Bose–Bose mixture on the simple cubic lattice at filling 1/2 + 1/2

Each site of the infinite simple cubic lattice holds any number of bosons a and b, with n = n_a + n_b. A site has 6 neighbours.
H = −Σ_⟨ij⟩ K_ij + Σ u_i, with K_ij = a_i†a_j + ¼b_i†b_j + h.c. and u = 2n_a(n_a − 1) + 2n_b(n_b − 1) + 2n_a n_b.
Bound e, the lowest energy per site at mean density ⟨n_a⟩ = 1/2 and ⟨n_b⟩ = 1/2.

Bounds and percentage ranges are rounded outwards (lower ends down, upper ends up). Gaps and other percentages come from the printed numbers.

Anderson's bound writes H as a sum of overlapping cluster Hamiltonians h, each at least its lowest level. A chemical potential handles the density: replacing u by v = u + 3.2n_a − 0.4n_b shifts e by 1.4. Each h conserves N = Σ n, so small N can be diagonalized (levels at or near the minimum are rounded down, to certified floors). For the tail of large N, h is bounded by a sum of one-site floors, since K_ij ≤ κ_i + κ_j with κ = n_a + ¼n_b, and minimizing over the composition gives u ≥ (3/2)n² − 2n. Of the coefficients of n_a and n_b, the lower is used for n.
A bond has h = −K₁₂ + (1/6)(v₁ + v₂). On |a, b⟩, |ab, 0⟩ (symmetrized) it is [7/15, −5/4; −5/4, 0.8]. For N = 0…5 the lowest levels, with their (N_a, N_b), are 0, −0.467 (1, 0), −0.6278 (1, 1), −0.6272 (2, 1), −0.375 (2, 2), 0.112 (3, 2). For whole n the floor is 0.25n² − 0.8n ≥ 0.6n − 1.95 on each end, so h ≥ 0.6N − 3.9, which is at least −0.3 from N = 6 on. So e ≥ −1.4 + 3 × (−0.6278) ≥ −3.284.

Trial states bound e from above. The best Gutzwiller product of one-site states that was found has probabilities P(0), P(1), … ≈ 0.270, 0.495, 0.202, 0.031, 0.002, <0.001, … with |⟨a⟩| = 0.69 and |⟨b⟩| = 0.64. From its unrounded amplitudes, on-site energy 0.8341 and hopping −3.5096 give e ≤ −2.675. Products of clusters of 2 sites, holding 1/6 of the bonds, give −2.679.

In the table, a cluster's bonds first have equal weights within a class, each with its share of its ends. Then each u, n_a, n_b and bond gets its own weight. The chemical potential is optimized for every entry. Sectors up to the listed N are certified one by one, on symmetric states, which hold the lowest level by Perron–Frobenius. Gaps from the reweighted bounds to −2.679 are relative to T = 3.51, the size of the hopping energy in the cluster product.
clusters | sites | N ≤ | states in the largest sector | e ≥ (equal) | e ≥ (reweighted) | gap | seconds
bonds | 2 | 18 | 50 | −3.284 | −3.284 | 17% | 0.5
pairs of adjacent bonds | 3 | 10 | 225 | −3.029 | −3.024 | 9.8% | 0.8
4-rings | 4 | 12 | 952 | −2.965 | −2.965 | 8.1% | 1

At the optimum the 4-site cluster has N = 4, and P(n) ≈ 0.246, 0.527, 0.209, 0.018, <0.001, …, against 0.269, 0.497, 0.202, 0.030, 0.002, <0.001, … in the cluster product. Thus −2.965 ≤ e ≤ −2.679, and the Gutzwiller bound is too high by 0.11% to 8.3% of T.

With the hopping scaled by s, using reweighted 4-rings:
s | e ≥ | Gutzwiller e ≤
1/4 | −0.400 | −0.243
1/2 | −1.199 | −0.980
3/4 | −2.070 | −1.809
5/4 | −3.873 | −3.561
3/2 | −4.788 | −4.459
2 | −6.632 | −6.277
As e is concave in s, the true hopping energy at s = 1 is at least (−6.632 + 2.679)/1 = −3.953 and at most (−2.679 + 0.4)/0.75 < −3.038.